# Aronszajn's intermediate Hamiltonians, which keep a few squares of a positive perturbation: 5 electrons in 4 orbitals of HOCH₂···H···SiH₃ with H1 1.49 Å from C and 1.58 Å from Si

The reacting complex HOCH₂···H···SiH₃, with H1 1.49 Å from C and 1.58 Å from Si, in a straight line. We keep 5 electrons in 4 localized ROHF/6-31G orbitals of the doublet, and freeze the other 30. Filled in the mean field: 1 = σ(C–H1–Si), 2 = p(O). Half filled: 3 = sp(C) − sp(Si). Empty: 4 = σ*(C–H1–Si). The exchange integrals (pq|pq) listed below are rounded up, to keep the repulsion positive.

H = Σ h_pq E_pq + ½ Σ (pq|rs) (E_pq E_rs − δ_qr E_ps), where E_pq = a†_p↑ a_q↑ + a†_p↓ a_q↓. It is defined by these rounded integrals, in millihartree, with h_pq = h_qp and (pq|rs) = (qp|rs) = (rs|pq). Any others are zero.
h11 = −1905, h22 = −1982, h33 = −1559, h44 = −1117, h12 = 51, h13 = −165, h14 = 189, h23 = −11, h24 = 16, h34 = −141
(11|11) = 532, (11|22) = 219, (11|33) = 376, (11|44) = 498, (22|22) = 734, (22|33) = 299, (22|44) = 216, (33|33) = 430, (33|44) = 366, (44|44) = 503
(12|12) = 4, (13|13) = 80, (14|14) = 117, (23|23) = 26, (24|24) = 5, (34|34) = 72
(11|12) = 8, (11|13) = −11, (11|14) = −122, (11|23) = −31, (11|24) = −12, (11|34) = 5, (22|12) = −8, (22|13) = 52, (22|14) = −7, (22|23) = 85, (22|24) = 18, (22|34) = 66, (33|12) = −12, (33|13) = 74, (33|14) = −18, (33|23) = −28, (33|24) = −17, (33|34) = 81, (44|12) = 7, (44|13) = −1, (44|14) = −122, (44|23) = −29, (44|24) = −13, (44|34) = 9
(12|13) = −15, (12|14) = −4, (12|23) = 2, (12|24) = 2, (12|34) = −12, (13|14) = −7, (13|23) = −6, (13|24) = −10, (13|34) = 65, (14|23) = 2, (14|24) = 6, (14|34) = −7, (23|24) = 8, (23|34) = −6, (24|34) = −11

Proved bounds are rounded outwards, and the gaps between them come from the printed numbers. Means, estimates and other approximate numbers below are rounded one at a time, so a list of them can miss its exact total in the last digit, and one that shows as zero may just be small.

Let E be the lowest energy of 5 electrons in a doublet. The plan is to write H = B + V, where B's spectrum is known and V is positive, and then to keep just enough of V. We use the whole space to decide what to keep. But the proof needs V's action on only a few states, so it also works when there are infinitely many, provided that B has only finitely many levels, and no continuum, below E. Write n1 = E_11, T12 = E_12 + E_21 and so on.

## A trial state

H is small enough to diagonalize numerically, so we use the ground state and its energy to choose a short trial state, allowing up to nine configurations and 30 determinants in all. For an upper bound, mix these configurations, where |22↑0⟩ means a†_1↑ a†_1↓ a†_2↑ a†_2↓ a†_3↑ acting on the vacuum, and so on:
φ1 = |22↑0⟩
φ2 = |02↑2⟩
φ3 = |↑2↑↓⟩ − 2|↑2↓↑⟩ + |↓2↑↑⟩
φ4 = |↑220⟩
φ5 = |220↑⟩
φ6 = |↑↑2↓⟩ − |↑↓2↑⟩
φ7 = |↑↓↑2⟩ − |↓↑↑2⟩
The determinant |22↑0⟩ has the energy −2·1905 − 2·1982 − 1559 + 532 + 734 + 4·219 + 2·376 + 2·299 − 2·4 − 80 − 26 = −5955. By the Slater–Condon rules, the lower triangle of ⟨φi|H + 5955|φj⟩ is
φ1: 0
φ2: 117, 1521
φ3: −195, 195, 4656
φ4: 0, 7, 228, 382
φ5: 0, 7, 225, −65, 504
φ6: 22, −10, −69, −8, −6, 2089
φ7: −12, 84, 18, −11, −8, −3, 3178
Take ψ = 200 φ1 − 16 φ2 + 9 φ3 − 6 φ4 − 5 φ5 − 2 φ6 + φ7. Then ⟨ψ|H + 5955|ψ⟩ = −771880 and ⟨ψ|ψ⟩ = 40813, so E ≤ −5955 − 771880/40813 ≤ −5973.9.

## Choosing the solvable part

Taking V to be the whole repulsion would leave a lowest energy of about −9522, which is far too low. So put only the repulsion of the density's fluctuation into V. That is ½ Σ (pq|rs) δE_pq δE_rs, with each δE measured from its mean in φ1, and an exact Cholesky factorization shows that it is a sum of squares. What it leaves of H is
−4973 − 393.5 n1 − 161.5 n2 − 83 n3 + 328.5 n4 + 39 T12 − 38 T13 + 1.5 T14 + 53.5 T23 + 13.5 T24 + 36.5 T34
Squaring a_p ± a_q and its adjoint bounds each ±T_pq by n_p + n_q, by 4 − n_p − n_q, and so by 2. Use the first if φ1 has fewer than two electrons in p and q, the second if it has more, and otherwise 2. Putting those squares into V too leaves
B = −5525 − 316.5 n1 − 69 n2 − 28 n3 + 292 n4

From here on, measure energies from −5955, so that the upper bound from ψ is −18.9. With the occupations written in a row, the lowest of B's 20 doublet levels are
−369 for 2210, −328 for 2120, −80.5 for 1220, −49 for 2201, −8 for 2111 (two states), 33 for 2021, 239.5 for 1211 (two states)
Each square that we keep will have rank one, so adding it to B can lift only one level past a given energy. So a tight bound needs a square for each level of B below E. If no level lies between E and the energy of ψ, that is four squares.

## Keeping one square

Since V = H − B is positive, the Cauchy–Schwarz inequality gives V ≥ V|ψ⟩⟨ψ|V/⟨ψ|V|ψ⟩. More generally, for several states u,
V ≥ Σ V|u_j⟩ (S⁻¹)_jk ⟨u_k|V, with S_jk = ⟨u_j|V|u_k⟩,
because the difference is (1 − R)† V (1 − R), for R = Σ |u_j⟩ (S⁻¹)_jk ⟨u_k|V. Call B plus the right-hand side H′. It acts on each u just as H does, so it is best to start with a good trial state.
For the normalized ψ, V has a mean of about 335, and Vψ has a length of about 356, with 95% of its weight on 2210 and 4.0% on 0212, leaving out any smaller parts.

The lowest levels of H′ are now about −328.0, −80.6 and −49.2. In its lowest state, the part of V that has been left out has a mean of about 685.0.

## The second square

Let w be the lowest state of H′, normalized, and V′ the part of V that is left out. Adding a state χ to the u raises the energy of w by ⟨χ|V′|w⟩²/⟨χ|V′|χ⟩, but the lowest level can't rise past the present second one. For each new square, we evaluate that formula for every configuration of up to six determinants that the u don't already span. The leading candidates are those in the top three, either by that formula or by their weight in w. Here are the leading candidates out of 20 configurations, with computed values.

|22↑0⟩: weight 0.000 in w, raises its energy by 0.5, new lowest level −327.7
|220↑⟩: weight 0.000 in w, raises its energy by 0.1, new lowest level −328.0
|2↑20⟩: weight 1.000 in w, raises its energy by 685.0, new lowest level −81.5
|2↑02⟩: weight 0.000 in w, raises its energy by 4.1, new lowest level −326.7
|0↑22⟩: weight 0.000 in w, raises its energy by 13.9, new lowest level −320.4

Take χ1 = |2↑20⟩. For the normalized χ1, V has a mean of about 685, and Vχ1 has a length of about 704, with 95% of its weight on 2120 and 2.8% on 0122, leaving out any smaller parts.

The lowest levels of H′ are now about −81.5, −49.2 and −20.5. In its lowest state, the part of V that has been left out has a mean of about 458.0.

## The third square

|22↑0⟩: weight 0.001 in w, raises its energy by 0.7, new lowest level −81.2
2|2↑↑↓⟩ − |2↑↓↑⟩ − |2↓↑↑⟩: weight 0.000 in w, raises its energy by 0.0, new lowest level −81.5
|↑220⟩: weight 0.992 in w, raises its energy by 457.7, new lowest level −49.9
2|↑2↑↓⟩ − |↑2↓↑⟩ − |↓2↑↑⟩: weight 0.000 in w, raises its energy by 12.0, new lowest level −77.4
|022↑⟩: weight 0.000 in w, raises its energy by 8.2, new lowest level −78.1

Take χ2 = |↑220⟩. For the normalized χ2, V has a mean of about 463, and Vχ2 has a length of about 491, with 89% of its weight on 1220, 4.4% on 1211, 2.2% on 0221 and 2.2% on 1202, leaving out any smaller parts.

The lowest levels of H′ are now about −49.9, −20.5 and −9.2. In its lowest state, the part of V that has been left out has a mean of about 529.2.

## The fourth square

|22↑0⟩: weight 0.007 in w, raises its energy by 0.9, new lowest level −49.4
|220↑⟩: weight 0.971 in w, raises its energy by 529.1, new lowest level −20.6
|202↑⟩: weight 0.000 in w, raises its energy by 0.8, new lowest level −49.8
|↑2↓↑⟩ − |↓2↑↑⟩: weight 0.000 in w, raises its energy by 20.5, new lowest level −43.4
|022↑⟩: weight 0.000 in w, raises its energy by 12.7, new lowest level −44.0

Take χ3 = |220↑⟩. For the normalized χ3, V has a mean of about 553, and Vχ3 has a length of about 577, with 92% of its weight on 2201, 3.1% on 1211, 1.9% on 0221 and 1.5% on 1202, leaving out any smaller parts.

The lowest levels of H′ are now about −20.6, −9.2 and −8.1. In its lowest state, the part of V that has been left out has a mean of about 38.8.
The lowest level is now within about 12% of the upper bound, which is our rule for stopping.

## Proving the bound

Completing squares in two different orders shows that the number of levels of H′ below L is the number of levels of B below L, less the number of negative eigenvalues of the Weinstein–Aronszajn matrix
W_jk = S_jk + ⟨u_j|V (B − L)⁻¹ V|u_k⟩.
Take L = −20.6, which has four levels of B below it. With the states as written, and not normalized, the lower triangle of W is about
ψ: −4496
χ1: 285, −733
χ2: 619, 327, −3181
χ3: 5605, −143, 1743, −10196
Gaussian elimination in exact arithmetic, on the unrounded matrix, gives pivots of about −4496, −715, −2908 and −777, of which four are negative. So H′ has no level below L, and E ≥ −5955 − 20.6 = −5975.6.

## Result

So −5975.6 ≤ E ≤ −5973.9 is proved for this Hamiltonian. The window is 1.7 millihartree wide, against the 18.9 by which the upper bound lies below the mean-field determinant. Diagonalizing in floating point gives E ≈ −5974.2, which isn't part of the proof.

# The same method for 5 electrons in 4 orbitals of HOCH₂···H···SiH₃ with H1 1.80 Å from C and 1.50 Å from Si

The reacting complex HOCH₂···H···SiH₃, with H1 1.80 Å from C and 1.50 Å from Si, in a straight line. We keep 5 electrons in 4 localized ROHF/6-31G orbitals of the doublet, and freeze the other 30. Filled in the mean field: 1 = σ(H1–Si), 2 = p(O). Half filled: 3 = sp(C). Empty: 4 = σ*(H1–Si). The exchange integrals (pq|pq) listed below are rounded up, to keep the repulsion positive.

H = Σ h_pq E_pq + ½ Σ (pq|rs) (E_pq E_rs − δ_qr E_ps), where E_pq = a†_p↑ a_q↑ + a†_p↓ a_q↓. It is defined by these rounded integrals, in millihartree, with h_pq = h_qp and (pq|rs) = (qp|rs) = (rs|pq). Any others are zero.
h11 = −1789, h22 = −1957, h33 = −1596, h44 = −1043, h12 = 31, h13 = −103, h14 = −208, h23 = −4, h24 = −8, h34 = 66
(11|11) = 551, (11|22) = 189, (11|33) = 308, (11|44) = 495, (22|22) = 729, (22|33) = 338, (22|44) = 181, (33|33) = 531, (33|44) = 294, (44|44) = 484
(12|12) = 2, (13|13) = 36, (14|14) = 123, (23|23) = 33, (24|24) = 2, (34|34) = 34
(11|12) = 10, (11|13) = −36, (11|14) = 109, (11|23) = −25, (11|24) = 3, (11|34) = 17, (22|12) = −4, (22|13) = 35, (22|14) = 20, (22|23) = 89, (22|24) = −9, (22|34) = −46, (33|12) = −13, (33|13) = 71, (33|14) = 44, (33|23) = −42, (33|24) = 15, (33|34) = −80, (44|12) = 8, (44|13) = −28, (44|14) = 105, (44|23) = −24, (44|24) = 3, (44|34) = 15
(12|13) = −7, (12|23) = 2, (12|24) = −1, (12|34) = 5, (13|14) = 13, (13|23) = −8, (13|24) = 4, (13|34) = −27, (14|23) = −5, (14|24) = 5, (14|34) = −16, (23|24) = −6, (23|34) = 8, (24|34) = −5

Let E be the lowest energy of 5 electrons in a doublet.

## A trial state

H is small enough to diagonalize numerically, so we use the ground state and its energy to choose a short trial state, allowing up to nine configurations and 30 determinants in all. For an upper bound, mix these configurations, where |22↑0⟩ means a†_1↑ a†_1↓ a†_2↑ a†_2↓ a†_3↑ acting on the vacuum, and so on:
φ1 = |22↑0⟩
φ2 = |02↑2⟩
φ3 = |↑2↑↓⟩ − 2|↑2↓↑⟩ + |↓2↑↑⟩
φ4 = |↑202⟩
φ5 = |022↑⟩
φ6 = 2|↑↑2↓⟩ − |↑↓2↑⟩ − |↓↑2↑⟩
The determinant |22↑0⟩ has the energy −2·1789 − 2·1957 − 1596 + 551 + 729 + 4·189 + 2·308 + 2·338 − 2·2 − 36 − 33 = −5833. By the Slater–Condon rules, the lower triangle of ⟨φi|H + 5833|φj⟩ is
φ1: 0
φ2: 123, 1367
φ3: 81, −81, 3648
φ4: 16, −75, 36, 1220
φ5: −13, 85, −72, 27, 1144
φ6: −27, −15, −27, −24, 15, 6513
Take ψ = 200 φ1 − 18 φ2 − 5 φ3 − 4 φ4 + 3 φ5 + φ6. Then ⟨ψ|H + 5833|ψ⟩ = −559679 and ⟨ψ|ψ⟩ = 40505, so E ≤ −5833 − 559679/40505 ≤ −5846.8.

## Choosing the solvable part

Taking V to be the whole repulsion would leave a lowest energy of about −9236, which is far too low. So put only the repulsion of the density's fluctuation into V. That is ½ Σ (pq|rs) δE_pq δE_rs, with each δE measured from its mean in φ1, and an exact Cholesky factorization shows that it is a sum of squares. What it leaves of H is
−4873.5 − 357 n1 − 166 n2 − 90 n3 + 281.5 n4 + 28.5 T12 − 44.5 T13 + T14 + 64.5 T23 − 6 T24 − 43 T34
Squaring a_p ± a_q and its adjoint bounds each ±T_pq by n_p + n_q, by 4 − n_p − n_q, and so by 2. Use the first if φ1 has fewer than two electrons in p and q, the second if it has more, and otherwise 2. Putting those squares into V too leaves
B = −5437.5 − 284 n1 − 73 n2 − 24 n3 + 238.5 n4

From here on, measure energies from −5833, so that the upper bound from ψ is −13.8. With the occupations written in a row, the lowest of B's 20 doublet levels are
−342.5 for 2210, −293.5 for 2120, −82.5 for 1220, −80 for 2201, −31 for 2111 (two states), 18 for 2021, 180 for 1211 (two states), 229 for 1121 (two states)
Each square that we keep will have rank one, so adding it to B can lift only one level past a given energy. So a tight bound needs a square for each level of B below E. If no level lies between E and the energy of ψ, that is six squares.

## Keeping one square

For the normalized ψ, V has a mean of about 318, and Vψ has a length of about 334, with 96% of its weight on 2210 and 4.1% on 0212, leaving out any smaller parts.

The lowest levels of H′ are now about −293.5, −82.7 and −80.2. In its lowest state, the part of V that has been left out has a mean of about 660.5.

## The second square

Here are the leading candidates out of 20 configurations, with computed values.

|22↑0⟩: weight 0.000 in w, raises its energy by 0.0, new lowest level −293.5
|220↑⟩: weight 0.000 in w, raises its energy by 0.1, new lowest level −293.5
|2↑20⟩: weight 1.000 in w, raises its energy by 660.5, new lowest level −83.0
2|2↑↑↓⟩ − |2↑↓↑⟩ − |2↓↑↑⟩: weight 0.000 in w, raises its energy by 2.6, new lowest level −292.9
|0↑22⟩: weight 0.000 in w, raises its energy by 15.6, new lowest level −285.5

Take χ1 = |2↑20⟩. For the normalized χ1, V has a mean of about 661, and Vχ1 has a length of about 678, with 95% of its weight on 2120 and 3.3% on 0122, leaving out any smaller parts.

The lowest levels of H′ are now about −83.0, −80.2 and −35.6. In its lowest state, the part of V that has been left out has a mean of about 517.7.

## The third square

|22↑0⟩: weight 0.004 in w, raises its energy by 3.4, new lowest level −82.1
|220↑⟩: weight 0.001 in w, raises its energy by 0.1, new lowest level −83.0
|↑220⟩: weight 0.993 in w, raises its energy by 517.1, new lowest level −80.2
|↑2↓↑⟩ − |↓2↑↑⟩: weight 0.000 in w, raises its energy by 14.0, new lowest level −82.3
2|↑2↑↓⟩ − |↑2↓↑⟩ − |↓2↑↑⟩: weight 0.000 in w, raises its energy by 18.8, new lowest level −80.4

Take χ2 = |↑220⟩. For the normalized χ2, V has a mean of about 523, and Vχ2 has a length of about 543, with 93% of its weight on 1220 and 5.5% on 1211, leaving out any smaller parts.

The lowest levels of H′ are now about −80.2, −35.6 and −31.4. In its lowest state, the part of V that has been left out has a mean of about 631.0.

## The fourth square

|22↑0⟩: weight 0.004 in w, raises its energy by 4.0, new lowest level −78.2
|220↑⟩: weight 0.993 in w, raises its energy by 630.9, new lowest level −35.7
2|2↑↑↓⟩ − |2↑↓↑⟩ − |2↓↑↑⟩: weight 0.000 in w, raises its energy by 0.2, new lowest level −80.2
|↑2↓↑⟩ − |↓2↑↑⟩: weight 0.000 in w, raises its energy by 38.0, new lowest level −68.0

Take χ3 = |220↑⟩. For the normalized χ3, V has a mean of about 637, and Vχ3 has a length of about 655, with 94% of its weight on 2201 and 3.9% on 1211, leaving out any smaller parts.

The lowest levels of H′ are now about −35.7, −31.5 and −12.8. In its lowest state, the part of V that has been left out has a mean of about 784.5.

## The fifth square

|22↑0⟩: weight 0.098 in w, raises its energy by 0.4, new lowest level −35.5
|2↑↓↑⟩ − |2↓↑↑⟩: weight 0.327 in w, raises its energy by 303.8, new lowest level −34.2
2|2↑↑↓⟩ − |2↑↓↑⟩ − |2↓↑↑⟩: weight 0.555 in w, raises its energy by 498.9, new lowest level −33.2
2|↑↑↓2⟩ − |↑↓↑2⟩ − |↓↑↑2⟩: weight 0.000 in w, raises its energy by 10.0, new lowest level −32.8

Take χ4 = 2|2↑↑↓⟩ − |2↑↓↑⟩ − |2↓↑↑⟩, which raises the energy of w the most, since we choose by that while the second level is below the upper bound. For the normalized χ4, V has a mean of about 862, and Vχ4 has a length of about 876, with 97% of its weight on 2111 and 1.7% on 1112, leaving out any smaller parts.

The lowest levels of H′ are now about −33.2, −13.6 and 18.3. In its lowest state, the part of V that has been left out has a mean of about 791.9.

## The sixth square

|22↑0⟩: weight 0.089 in w, raises its energy by 0.7, new lowest level −32.8
|2↑↓↑⟩ − |2↓↑↑⟩: weight 0.903 in w, raises its energy by 788.8, new lowest level −15.9
|202↑⟩: weight 0.002 in w, raises its energy by 3.8, new lowest level −33.1
|↑↓2↑⟩ − |↓↑2↑⟩: weight 0.000 in w, raises its energy by 4.3, new lowest level −32.1
2|↑↑↓2⟩ − |↑↓↑2⟩ − |↓↑↑2⟩: weight 0.000 in w, raises its energy by 5.5, new lowest level −31.4

Take χ5 = |2↑↓↑⟩ − |2↓↑↑⟩. For the normalized χ5, V has a mean of about 892, and Vχ5 has a length of about 915, with 95% of its weight on 2111 and 2.9% on 2021, leaving out any smaller parts.

The lowest levels of H′ are now about −15.9, 16.9 and 141.2. In its lowest state, the part of V that has been left out has a mean of about 72.9.

## The seventh square

|22↑0⟩: weight 0.941 in w, raises its energy by 0.0, new lowest level −15.9
|2↑02⟩: weight 0.001 in w, raises its energy by 0.6, new lowest level −15.8
|202↑⟩: weight 0.044 in w, raises its energy by 71.6, new lowest level −14.4
|↑022⟩: weight 0.000 in w, raises its energy by 0.4, new lowest level −15.8
|02↑2⟩: weight 0.008 in w, raises its energy by 0.0, new lowest level −15.9

Take χ6 = |202↑⟩. For the normalized χ6, V has a mean of about 1665, and Vχ6 has a length of about 1678, with 98% of its weight on 2021, leaving out any smaller parts.

The lowest levels of H′ are now about −14.4, 141.2 and 173.1. In its lowest state, the part of V that has been left out has a mean of about 1.4.
The lowest level is now within about 12% of the upper bound, which is our rule for stopping.

## Proving the bound

Take L = −14.4, which has six levels of B below it. With the states as written, and not normalized, the lower triangle of W is about
ψ: −106528
χ1: −2796.3, −1018.6
χ2: −6549.8, 169.08, −3408.1
χ3: 6171.8, 99.109, −521.83, −5482.5
χ4: 112287, 6328.8, 218.33, −809.07, −263364
χ5: −96888, −1736.6, −601.97, −2731.9, 10099, −92601
χ6: 70476, 1163.1, 89.132, 1687.1, −646.15, 273.21, 85771
Gaussian elimination in exact arithmetic, on the unrounded matrix, gives pivots of about −106528, −945, −2882, −4825, −111733, 147504 and −60, of which six are negative. So H′ has no level below L, and E ≥ −5833 − 14.4 = −5847.4.

## Result

So −5847.4 ≤ E ≤ −5846.8 is proved for this Hamiltonian. The window is 0.6 millihartree wide, against the 13.8 by which the upper bound lies below the mean-field determinant. Diagonalizing in floating point gives E ≈ −5847.1, which isn't part of the proof.

# The same method for 5 electrons in 4 orbitals of HOCH₂···H···SiH₃ with H1 2.39 Å from C and 1.47 Å from Si

The reacting complex HOCH₂···H···SiH₃, with H1 2.39 Å from C and 1.47 Å from Si, in a straight line. We keep 5 electrons in 4 localized ROHF/6-31G orbitals of the doublet, and freeze the other 30. Filled in the mean field: 1 = σ(H1–Si), 2 = p(O). Half filled: 3 = sp(C). Empty: 4 = σ*(H1–Si). The exchange integrals (pq|pq) listed below are rounded up, to keep the repulsion positive.

H = Σ h_pq E_pq + ½ Σ (pq|rs) (E_pq E_rs − δ_qr E_ps), where E_pq = a†_p↑ a_q↑ + a†_p↓ a_q↓. It is defined by these rounded integrals, in units of 5 millihartree, with h_pq = h_qp and (pq|rs) = (qp|rs) = (rs|pq). Any others are zero.
h11 = −331, h22 = −381, h33 = −303, h44 = −188, h12 = 2, h13 = −7, h14 = −37, h23 = −3, h34 = 4
(11|11) = 112, (11|22) = 31, (11|33) = 45, (11|44) = 99, (22|22) = 145, (22|33) = 70, (22|44) = 29, (33|33) = 114, (33|44) = 42, (44|44) = 95
(12|12) = 1, (13|13) = 2, (14|14) = 25, (23|23) = 8, (24|24) = 1, (34|34) = 2
(11|12) = 1, (11|13) = −5, (11|14) = 19, (11|23) = −3, (11|34) = 3, (22|13) = 3, (22|14) = 4, (22|23) = 18, (22|24) = −1, (22|34) = −5, (33|12) = −1, (33|13) = 7, (33|14) = 9, (33|23) = −10, (33|24) = 2, (33|34) = −9, (44|12) = 1, (44|13) = −4, (44|14) = 17, (44|23) = −3, (44|34) = 3
(13|14) = 1, (13|23) = −1, (13|34) = −1, (14|23) = −1, (14|34) = −2, (23|24) = −1, (23|34) = 1

Let E be the lowest energy of 5 electrons in a doublet.

## A trial state

H is small enough to diagonalize numerically, so we use the ground state and its energy to choose a short trial state, allowing up to nine configurations and 30 determinants in all. For an upper bound, mix these configurations, where |22↑0⟩ means a†_1↑ a†_1↓ a†_2↑ a†_2↓ a†_3↑ acting on the vacuum, and so on:
φ1 = |22↑0⟩
φ2 = |02↑2⟩
φ3 = |↑202⟩
φ4 = |022↑⟩
φ5 = |↑220⟩
The determinant |22↑0⟩ has the energy −2·331 − 2·381 − 303 + 112 + 145 + 4·31 + 2·45 + 2·70 − 2·1 − 2 − 8 = −1128. By the Slater–Condon rules, the lower triangle of ⟨φi|H + 1128|φj⟩ is
φ1: 0
φ2: 25, 255
φ3: 2, −7, 247
φ4: −1, 11, 1, 234
φ5: −1, 2, 2, −10, 101
Take ψ = 100 φ1 − 10 φ2 − φ3 + φ4 + φ5. Then ⟨ψ|H + 1128|ψ⟩ = −25144 and ⟨ψ|ψ⟩ = 10103, so E ≤ −1128 − 25144/10103 ≤ −1130.48.

## Choosing the solvable part

Taking V to be the whole repulsion would leave a lowest energy of about −1746, which is far too low. So put only the repulsion of the density's fluctuation into V. That is ½ Σ (pq|rs) δE_pq δE_rs, with each δE measured from its mean in φ1, and an exact Cholesky factorization shows that it is a sum of squares. What it leaves of H is
−925 − 70 n1 − 36.5 n2 − 22 n3 + 48.5 n4 + 3 T12 − 4 T13 + 0.5 T14 + 13 T23 − 6 T34
Squaring a_p ± a_q and its adjoint bounds each ±T_pq by n_p + n_q, by 4 − n_p − n_q, and so by 2. Use the first if φ1 has fewer than two electrons in p and q, the second if it has more, and otherwise 2. Putting those squares into V too leaves
B = −1006 − 63 n1 − 20.5 n2 − 11 n3 + 42.5 n4

From here on, measure energies from −1128, so that the upper bound from ψ is −2.48. With the occupations written in a row, the lowest of B's 20 doublet levels are
−56 for 2210, −46.5 for 2120, −4 for 1220, −2.5 for 2201, 7 for 2111 (two states), 16.5 for 2021, 49.5 for 1211 (two states)
Each square that we keep will have rank one, so adding it to B can lift only one level past a given energy. So a tight bound needs a square for each level of B below E. If no level lies between E and the energy of ψ, that is four squares.

## Keeping one square

For the normalized ψ, V has a mean of about 51.4, and Vψ has a length of about 55.4, with 92% of its weight on 2210 and 7.5% on 0212, leaving out any smaller parts.

The lowest levels of H′ are now about −46.50, −4.05 and −2.83. In its lowest state, the part of V that has been left out has a mean of about 120.42.

## The second square

Here are the leading candidates out of 20 configurations, with computed values.

|22↑0⟩: weight 0.000 in w, raises its energy by 0.00, new lowest level −46.50
|2↑20⟩: weight 1.000 in w, raises its energy by 120.42, new lowest level −4.07
2|↑↑2↓⟩ − |↑↓2↑⟩ − |↓↑2↑⟩: weight 0.000 in w, raises its energy by 0.25, new lowest level −46.40
|02↑2⟩: weight 0.000 in w, raises its energy by 0.00, new lowest level −46.50
|0↑22⟩: weight 0.000 in w, raises its energy by 3.84, new lowest level −44.35

Take χ1 = |2↑20⟩. For the normalized χ1, V has a mean of about 120.5, and Vχ1 has a length of about 123.6, with 95% of its weight on 2120 and 4.1% on 0122, leaving out any smaller parts.

The lowest levels of H′ are now about −4.07, −2.86 and −2.39. In its lowest state, the part of V that has been left out has a mean of about 100.79.

## The third square

|22↑0⟩: weight 0.037 in w, raises its energy by 0.50, new lowest level −3.77
2|2↑↑↓⟩ − |2↑↓↑⟩ − |2↓↑↑⟩: weight 0.001 in w, raises its energy by 0.09, new lowest level −4.06
|↑220⟩: weight 0.961 in w, raises its energy by 100.58, new lowest level −2.90
|↑2↓↑⟩ − |↓2↑↑⟩: weight 0.000 in w, raises its energy by 1.39, new lowest level −3.75
2|↑2↑↓⟩ − |↑2↓↑⟩ − |↓2↑↑⟩: weight 0.000 in w, raises its energy by 2.09, new lowest level −3.33

Take χ2 = |↑220⟩. For the normalized χ2, V has a mean of about 105.0, and Vχ2 has a length of about 106.8, with 97% of its weight on 1220 and 2.3% on 1211, leaving out any smaller parts.

The lowest levels of H′ are now about −2.90, −2.40 and 6.90. In its lowest state, the part of V that has been left out has a mean of about 30.73.

## The fourth square

|22↑0⟩: weight 0.764 in w, raises its energy by 0.02, new lowest level −2.89
|220↑⟩: weight 0.212 in w, raises its energy by 27.97, new lowest level −2.79
|2↑↓↑⟩ − |2↓↑↑⟩: weight 0.003 in w, raises its energy by 0.93, new lowest level −2.85
2|2↑↑↓⟩ − |2↑↓↑⟩ − |2↓↑↑⟩: weight 0.010 in w, raises its energy by 1.64, new lowest level −2.81

Take χ3 = |220↑⟩. For the normalized χ3, V has a mean of about 127.5, and Vχ3 has a length of about 128.9, with 98% of its weight on 2201, leaving out any smaller parts.

The lowest levels of H′ are now about −2.79, 6.90 and 6.97. In its lowest state, the part of V that has been left out has a mean of about 3.62.

## The fifth square

|22↑0⟩: weight 0.969 in w, raises its energy by 0.00, new lowest level −2.79
|2↑↓↑⟩ − |2↓↑↑⟩: weight 0.004 in w, raises its energy by 0.55, new lowest level −2.76
2|2↑↑↓⟩ − |2↑↓↑⟩ − |2↓↑↑⟩: weight 0.014 in w, raises its energy by 2.18, new lowest level −2.66
|202↑⟩: weight 0.002 in w, raises its energy by 0.56, new lowest level −2.76
|02↑2⟩: weight 0.009 in w, raises its energy by 0.00, new lowest level −2.79

Take χ4 = 2|2↑↑↓⟩ − |2↑↓↑⟩ − |2↓↑↑⟩. For the normalized χ4, V has a mean of about 155.5, and Vχ4 has a length of about 156.6, with 99% of its weight on 2111, leaving out any smaller parts.

The lowest levels of H′ are now about −2.66, 6.97 and 16.39. In its lowest state, the part of V that has been left out has a mean of about 1.45.
The lowest level is now within about 12% of the upper bound, which is our rule for stopping.

## Proving the bound

Take L = −2.67, which has three levels of B below it. With the states as written, and not normalized, the lower triangle of W is about
ψ: 2948
χ1: −309, −198
χ2: 2318, 156, −8172
χ3: 15150, −744, 669, 95766
χ4: −4820, −215, 0.768, −2.09, 15952
Gaussian elimination in exact arithmetic, on the unrounded matrix, gives pivots of about 2948, −231, −9307, 31299 and −1066, of which three are negative. So H′ has no level below L, and E ≥ −1128 − 2.67 = −1130.67.

## Result

So −1130.67 ≤ E ≤ −1130.48 is proved for this Hamiltonian. The window is 0.19 wide (about 0.95 millihartree), against the 2.48 by which the upper bound lies below the mean-field determinant. Diagonalizing in floating point gives E ≈ −1130.54, which isn't part of the proof.